Sharing out the kinetic energy in LiH₁₂¹⁴⁺ as a centred truncated tetrahedron

Nucleus 1 (charge 3) is at the origin; nuclei 2–13 (charge 1) are 1 from the origin along the permutations of (3,1,1) with an even number of signs changed. They are held fixed. An electron in ℝ³, at distances r₁, …, r₁₃ from them, has H = −½Δ − 3/r₁ − 1/r₂ − … − 1/r₁₃ in atomic units. How well do fragments of fewer than 13 nuclei bound its ground energy E from below?

Bounds are rounded outwards (lower ones down, upper ones up). Gaps, and the percentages of them closed, come from the printed bounds.

The point group Td makes the sites within {2–13} equivalent. The distances are
site | to 1 | to 2–13
1 | – | 1 (×12)
2 | 1 | 0.853 (×3), 1.48 (×4), 1.71 (×2), 1.91 (×2)

If H is an average of Hamiltonians with charges on fewer sites, E is at least the average of their ground energies, since H's ground state is a trial state for each of these fragments. If each fragment's weight is shared among its images under Td, it's enough to match the total charges 3 on {1} and 12 on {2–13}. Single atoms do best with charge 15 each and the weights 1/5 and 4/5, which gives E ≥ −112.5. For more sites, a search with linear programs picks weights, and charges in steps of 1. Beyond pairs it skips some sets of sites, favouring the most spread out. Pairs are certified in spheroidal coordinates, larger fragments by Birman–Schwinger.

With nearest-neighbour pairs:
−½Δ − 7/r₁ − 7/r₂ (sites 1 apart) ≥ −31.78, weight 3/7
−½Δ − 7/r₂ − 7/r₃ (sites 0.853 apart) ≥ −33.31, weight 1/14
−½Δ − 8/r₂ − 8/r₃ ≥ −41.80, weight 1/2
The charges add up: (3/7)(7) = 3 on {1}; (3/7)(7) + (1/14)(14) + (1/2)(16) = 12 on {2–13}. So E ≥ −(3/7)(31.78) − (1/14)(33.31) − (1/2)(41.80) ≥ −36.90.

With all pairs:
−½Δ − 8/r₁ − 8/r₂ (sites 1 apart) ≥ −40.17, weight 3/8
−½Δ − 7/r₂ − 7/r₁₂ (sites 1.91 apart) ≥ −28.18, weight 1/2
−½Δ − 8/r₂ − 8/r₁₂ ≥ −36.20, weight 1/8
The charges add up: (3/8)(8) = 3 on {1}; (3/8)(8) + (1/2)(14) + (1/8)(16) = 12 on {2–13}. So E ≥ −(3/8)(40.17) − (1/2)(28.18) − (1/8)(36.20) ≥ −33.68.

With triples:
−½Δ − 5/r₁ − 5/r₂ − 5/r₁₂ (sites 1, 1, 1.91 apart) ≥ −22.74, weight 3/5
−½Δ − 5/r₂ − 5/r₉ − 5/r₁₁ (sites 1.71, 1.71, 1.71 apart) ≥ −18.61, weight 2/5
The charges add up: (3/5)(5) = 3 on {1}; (3/5)(10) + (2/5)(15) = 12 on {2–13}. So E ≥ −(3/5)(22.74) − (2/5)(18.61) ≥ −21.09.

With quadruples:
−½Δ − 3/r₁ − 4/r₂ − 4/r₉ − 4/r₁₁ (sites 1, 1, 1, 1.71, 1.71, 1.71 apart) ≥ −17.21, weight 1
Its images average to H, so E ≥ −17.21.

All 13 nuclei together, with 18 Sturmian shells each, give −16.450 ≤ E ≤ −16.429 in 4.5 s. Gaps are measured from −16.429.
fragments | site sets tried | lower | gap/(−E) | previous gap closed | added time
atoms | 2 | −112.5 | 585% | – | –
nearest-neighbour pairs | 2 | −36.90 | 125% | 79% | 0.1 s
all pairs | 5 | −33.68 | 105% | 16% | 0.2 s
triples | 7 | −21.09 | 28% | 73% | 8.1 s
quadruples | 7 | −17.21 | 4.8% | 83% | 9.4 s

By weight, the chosen pairs are 1.57 apart, against 1.36 over all 78 pairs. Searching again without one pair and its equivalents takes −33.68 to −43.66 for {1,2} and −33.97 for {2,12}. The pair bound lets each fragment choose its own state, with these uncertified moments:
state | ⟨−½Δ⟩ | ⟨1/r⟩ at 1 | ⟨1/r⟩ at 2–13
{1,2}, charges 8, 8 | 31.1 | 4.46 | 4.46
{2,12}, charges 7, 7 | 24.5 | – | 3.76
{2,12}, charges 8, 8 | 32.0 | – | 4.26
all 13 | 4.8 | 3.10 | 0.998
On average they pay 27.9 of kinetic energy for 61.6 of attraction, where the real state pays 4.8 for 21.2.

The nuclei repel by at least 86.68, so the −36.90 from nearest-neighbour pairs, unlike the atoms' bound, puts this geometry above −4.5, the energy of Li²⁺ and 12 distant bare nuclei.